Grand potential of free fermions on the square-centred square–octagon lattice with two types of bond at T = 1

The infinite square-centred square–octagon lattice has sites A to E in each cell (r₁,r₂). With a bare letter meaning cell 0, the bonds of type 1 are the translates of A–B, A–C, A–D, B–C, B–E, C–D, C–E and D–E; those of type 2 are the translates of A–E(0,−1) and B–D(−1,0). Spinless fermions hop with the one-particle matrix h, whose elements are −3 on type 1 and −1 on type 2, with site energies 1 on A, B, D, E and −1 on C measured from the chemical potential. With Boltzmann's constant 1, bound W = 3/10 − T ln 2 − Ω, where Ω is the grand potential per site.

Bounds are rounded outwards (lower ones down, upper ones up), and the gaps between them come from the printed numbers.

Over h's eigenvalues ε, Ω = ⟨ε⟩/2 − T⟨ln 2cosh(ε/2T)⟩. So W is the mean of g(x) = ln cosh((1/2)√x) over the spectrum of x = h². As a sum of T ln(1 + x/ν²) over Matsubara frequencies ν, g has derivatives of alternating sign. The absolute entries of h map the site weights (6, 6, 7, 6, 6) to (69, 69, 79, 69, 69), at most 23/2 times as much, so x ≤ 529/4.

Summing the squares in a row of hᵏ gives the diagonal of h²ᵏ.
At A, B, D and E, h²: 3×3² + 2×1² = 29; h⁴: 29² + 27² + 18² + 7×3² + 2² = 1961; h⁶: 2×222² + 204² + 58² + 45² + 41² + 2×27² + 15² + 6×9² + 2×3² = 149441.
At C, h²: 4×3² + 1² = 37; h⁴: 37² + 4×18² + 4×3² = 2701; h⁶: 253² + 4×204² + 4×15² + 12×9² = 232345; h⁸: 2701² + 4×1794² + 4×270² + 4×108² + 4×81² + 8×63² + 8×9² = 20566045.

For k = 0, 1, …, the moments mₖ = ⟨xᵏ⟩ begin 1, 153/5, 2109, 830109/5, 68960961/5, 5914937013/5, 103640047665. The means of (529/4 − x)xᵏ begin 2033/20, 38757/20, 2257869/20, 163283817/20, 12820600317/20.

A Gauss, Radau or Lobatto rule replaces the spectrum by a few weighted nodes with the same moments up to order K, fixing none, one or both ends of x's range as nodes. The others are the roots of a polynomial that is orthogonal under the weight which vanishes at those ends. The rule integrates a Hermite interpolant of g, whose remainder has one sign, so rules with a node at 0 give lower bounds and the others upper bounds.
K = 1: Lobatto gives 0.7686 g(0) + (612/2645) g(529/4), so W ≥ 1.170.
   Gauss gives g(153/5), so W ≤ 2.077.
K = 2: Radau gives 0.5560 g(0) + 0.4440 g(3515/51), so W ≥ 1.535.
   Radau gives 0.89808 g(19.064) + 0.10192 g(529/4) ≈ 1.3494 + 0.5154, so W ≤ 1.865.
K = 3: Lobatto gives 0.5171 g(0) + 0.44955 g(58.257) + 0.03335 g(529/4) ≈ 0 + 1.4042 + 0.1686, so W ≥ 1.572.
   Gauss, from the roots of 2443x² − 211430x + 1317471, gives 0.6735 g(6.759) + 0.3265 g(79.79) ≈ 0.457 + 1.232, so W ≤ 1.689.
K = 4: Radau, from the roots of x² − 113.698x + 2410.70, gives 0.4316 g(0) + 0.31404 g(28.194) + 0.25433 g(85.504) ≈ 0 + 0.6176 + 0.9996, so W ≥ 1.617.
   Radau, from the roots of x² − 79.157x + 398.43, gives 0.6412 g(5.402) + 0.3473 g(73.75) + 0.01149 g(529/4) ≈ 0.361 + 1.251 + 0.058, so W ≤ 1.670.

Gaps are relative to the last row's midpoint, W ≈ 1.64, and some odd K are skipped.
K | W ≥ | W ≤ | gap/W
5 | 1.624 | 1.649 | 1.5%
6 | 1.6365 | 1.6461 | 0.59%
7 | 1.6377 | 1.6423 | 0.28%
8 | 1.6387 | 1.6412 | 0.15%
10 | 1.63930 | 1.63975 | 0.027%
12 | 1.639513 | 1.639606 | 0.0057%
14 | 1.639544 | 1.639572 | 0.0017%
16 | 1.6395479 | 1.6395528 | 0.00030%
18 | 1.6395493 | 1.6395505 | 7.3×10⁻⁵%
These rules and 20 exact moments took 0.3 s. The high-temperature series begins with about 3.8250 − 10.984 + 57.646 − 363.45 ≈ −313.0, with growing terms. At K = 8, knowing only x ≤ 529/2 gives W ≤ 1.6418, and having no ceiling W ≤ 1.6423, which multiply the gap by 1.2 and 1.4.

The derivatives of ½√x tanh(√x/2T) and of √x alternate too. At K = 18, the first gives the energy −1.775091 ≤ ⟨H − μN⟩ ≤ −1.775077 per site, hence for the entropy s = (⟨H − μN⟩ − Ω)/T, 0.257605 ≤ s ≤ 0.257621. The second gives −1.888 ≤ Ω ≤ −1.858 at T = 0.